Barta's bound for the XY model on a 13-site fragment of the face-centred cubic lattice

For 13 spins 1/2, H = Σ (−SᵢˣSⱼˣ − SᵢʸSⱼʸ) over 18 bonds: 1–3, 1–4, 2–5, 2–6, 3–7, 4–8, 5–7, 6–8, 7–9, 7–11, 7–12, 8–10, 8–11, 8–13, 9–11, 10–11, 11–12, 11–13. Bound the lowest energy E with total Sᶻ = 1/2, and the step from E to the lowest energy with Sᶻ = 3/2.

Bounds are rounded outwards (lower ones down, upper ones up) unless marked “about”, and the stars' minima are rounded down. Errors and the step's range come from the printed bounds.

Every exchange element is −1/2, though the graph has odd loops, so E ≥ min Hψ/ψ for any ψ > 0 on the 1716 configurations with 6 spins down. If a counts antiparallel bonds, ψ = 1 has Hψ/ψ = −0.5a. As a is at most 14 and averages 18×2×6×7/(13×12) = 126/13, −7 ≤ E ≤ −4.846.

Take ψ = tᵃ with t = 1.15. Exchanging an antiparallel bond's spins adds −½t^(the change in a) to the diagonal energy. The worst configuration at each a:
a | configurations | down spins of the worst | Hψ/ψ
14 | 20 | {2,3,4,7,8,11} | −½(2 + 6t⁻¹ + 6t⁻²) ≥ −5.878
13 | 80 | {1,2,8,9,11,12} | −½(3t + 4 + 2t⁻² + 4t⁻³) ≥ −5.797
12 | 179 | {1,2,9,10,12,13} | −½(4t + 4 + 4t⁻²) ≥ −5.813
11 | 280 | {1,2,7,9,10,11} | −½(2t³ + t² + 3 + 3t⁻¹ + 2t⁻²) ≥ −5.743
10 | 426 | {1,2,9,10,11,12} | −½(2t³ + t² + 3t + 4) ≥ −5.908
9 | 332 | {3…7,9} | −½(t⁵ + t⁴ + t³ + 2t + 2 + 2t⁻²) ≥ −5.547
8 | 146 | {1,2,4,5,9,10} | −½(2t³ + 4t² + 2t) ≥ −5.316
7 | 192 | {2,3,4,5,7,9} | −½(t⁵ + t⁴ + 2t³ + t² + 1 + t⁻²) ≥ −4.941
6 | 20 | {1,2,3,4,6,9} | −½(t⁴ + 3t³ + t² + t) ≥ −4.393
5 | 40 | {1,3,4,5,7,9} | −½(2t⁵ + t⁴ + t³ + t²) ≥ −4.308
4 | 1 | {1…6} | −½(4t³) ≥ −3.042
So E ≥ −5.908. Raising t worsens the row a = 10, and lowering it a = 14. Numerically, those values of a hold 21% and 5.2% of the true state's weight.

For comparison, a star of d bonds with Sᶻ = m has its lowest level at −Δ/4 − ½√((d+1)²/4 + (Δ² − 1)m²) if |m| ≤ (d − 1)/2, where Δ = 0 is the zz coupling. Its polarized states, at Δd/4, lie higher. H is half the sum of the stars of 2, 5 and 6 bonds around every site, with the minima −½√(1.5² − 1×0.5²), −6/4 and −½√(3.5² − 1×0.5²), so E ≥ ½(−10×0.708 − 2×1.5 − 1.733) = −5.9065.

The eigenvector certifies −5.24776 ≤ E ≤ −5.24775. Barta's and Rayleigh's bounds, each optimized, with parameters counted after symmetry and errors relative to that upper end:
  tᵃ (1 parameter): −5.892 (12%) and −5.159 (1.7%)
  a factor per bond and site (9 parameters): −5.568 (6.1%) and −5.204 (0.83%)
  + pairs at distance 2 (18 parameters, 0.1 s): −5.340 (1.8%) and −5.2455 (0.043%)
  + all pairs (20 parameters): −5.329 (1.5%) and −5.2460 (0.033%)
Rayleigh's best t is about 1.207, and at its unrounded value Barta's bound is about −6.3.

With 5 spins down, such functions give [−5.148, −5.0276]. So by them alone the step lies between −5.148 + 5.246 = 0.098 and −5.0276 + 5.329 = 0.3014. That sector's eigenvector certifies [−5.03232, −5.03231], and the two eigenvectors narrow the difference to [0.21543, 0.21545].